Anticommutation bounds for the Kitaev–Ising model on a trivalent cage of 3 triangles, 3 pentagons and 1 hexagon

With Pauli matrices X, Y, Z on 10 sites, H is the sum of
ZᵢZⱼ + XᵢXⱼ on i–j = 1–2, 3–4, 5–9, 6–7, 8–10
ZᵢZⱼ + YᵢYⱼ on i–j = 1–6, 2–3, 4–5, 7–8, 9–10
2ZᵢZⱼ on i–j = 1–7, 2–4, 3–10, 5–6, 8–9
Bound its lowest eigenvalue E₀.

Bounds, including those on the stars' eigenvalues, are rounded outwards (lower ones down, upper ones up). Percentages come from the printed bounds.

The 25 terms alone give E₀ ≥ −20×1 − 5×2 = −30. If strings P anticommute in pairs, (Σ cP)² = Σ c². Split H into such groups, and add up their minima:
  Z₁Z₂ + Y₁Y₆ ≥ −√2
  X₁X₂ + 2Z₂Z₄ ≥ −√5
  X₃X₄ + Y₂Y₃ + 2Z₃Z₁₀ ≥ −√6
  X₅X₉ + Y₄Y₅ + 2Z₅Z₆ ≥ −√6
  X₆X₇ + Y₇Y₈ + 2Z₁Z₇ ≥ −√6
  X₈X₁₀ + Y₉Y₁₀ + 2Z₈Z₉ ≥ −√6
  the 9 terms left, one by one, ≥ −9
So E₀ ≥ −√2 − √5 − 9×1 − 4×√6 ≥ −22.449.

Halving some terms between two groups does better:
  Z₁Z₂ + 0.5Y₁Y₆ ≥ −√1.25
  0.5X₁X₂ + Z₁Z₆ ≥ −√1.25
  0.5X₁X₂ + Z₂Z₃ ≥ −√1.25
  Z₃Z₄ + 0.5Y₂Y₃ ≥ −√1.25
  0.5X₃X₄ + 0.5Y₂Y₃ + 2Z₃Z₁₀ ≥ −√4.5
  0.5X₃X₄ + 0.5Y₄Y₅ + 2Z₂Z₄ ≥ −√4.5
  Z₅Z₉ + 0.5Y₄Y₅ ≥ −√1.25
  0.5X₅X₉ + Z₄Z₅ ≥ −√1.25
  0.5X₅X₉ + Z₉Z₁₀ ≥ −√1.25
  Z₆Z₇ + 0.5Y₇Y₈ ≥ −√1.25
  0.5X₆X₇ + 0.5Y₁Y₆ + 2Z₅Z₆ ≥ −√4.5
  0.5X₆X₇ + 0.5Y₇Y₈ + 2Z₁Z₇ ≥ −√4.5
  Z₈Z₁₀ + 0.5Y₉Y₁₀ ≥ −√1.25
  0.5X₈X₁₀ + Z₇Z₈ ≥ −√1.25
  0.5X₈X₁₀ + 0.5Y₉Y₁₀ + 2Z₈Z₉ ≥ −√4.5
So E₀ ≥ −10×√1.25 − 5×√4.5 ≥ −21.787.

Or split H into stars, each with half of each of one site's bonds. Their lowest eigenvalues are at least −2.159 for {1…10}, so E₀ ≥ −21.59.

From above, take a stabilizer state with Z₁Z₂ = Z₃Z₄ = Z₅Z₉ = Z₁Z₆ = Z₇Z₈ = Z₉Z₁₀ = Z₁Z₇ = Z₂Z₄ = Z₃Z₁₀ = −1. Then Z₅Z₆ = Z₁Z₂·Z₃Z₄·Z₅Z₉·Z₁Z₆·Z₉Z₁₀·Z₂Z₄·Z₃Z₁₀ = −1, Z₈Z₉ = Z₁Z₂·Z₃Z₄·Z₇Z₈·Z₉Z₁₀·Z₁Z₇·Z₂Z₄·Z₃Z₁₀ = −1, Z₆Z₇ = Z₁Z₆·Z₁Z₇ = +1 (frustrated), Z₈Z₁₀ = Z₁Z₂·Z₃Z₄·Z₇Z₈·Z₁Z₇·Z₂Z₄·Z₃Z₁₀ = +1 (frustrated), Z₂Z₃ = Z₃Z₄·Z₂Z₄ = +1 (frustrated) and Z₄Z₅ = Z₃Z₄·Z₅Z₉·Z₉Z₁₀·Z₃Z₁₀ = +1 (frustrated). The other 10 terms average 0, as each anticommutes with one of these (X₁X₂ with Z₁Z₆, X₃X₄ with Z₂Z₄, X₅X₉ with Z₉Z₁₀, X₆X₇ with Z₁Z₆, X₈X₁₀ with Z₇Z₈, Y₁Y₆ with Z₁Z₂, Y₂Y₃ with Z₁Z₂, Y₄Y₅ with Z₃Z₄, …). So E₀ ≤ −5×2 − 6×1 + 4×1 = −12.

Diagonalization certifies −13.88444 ≤ E₀ ≤ −13.88443. Relative to that upper bound, the groups are 57% off, the stars 55% and the stabilizer state 14%. A moment bound minimizes ⟨H⟩ requiring only ⟨O†O⟩ ≥ 0, for O in the span of 1 and:
  the 30 single Paulis (135 moments after symmetry): E₀ ≥ −23.828, 72% off
  the 25 terms, knowing only which anticommute (Lovász): E₀ ≥ −21.596, 56% off
  the terms, with their true products (266 moments): E₀ ≥ −16.483, 19% off
  + all strings on a site or bond (1710 moments, 2 s): E₀ ≥ −15.265, 9.9% off
  + products of touching terms (2831 moments, 7 s): E₀ ≥ −14.212, 2.4% off

Uncertified means of each type of term:
term | Lovász | last relaxation | a ground state
ZZ on 1–2, 3–4, 5–9, … | −0.952 | −0.381 | −0.316
XX | −0.306 | −0.416 | −0.393
ZZ on 1–6, 2–3, 4–5, … | −0.952 | −0.381 | −0.316
YY | −0.306 | −0.416 | −0.393
ZZ on 1–7, 2–4, 3–10, … | −0.902 | −0.624 | −0.679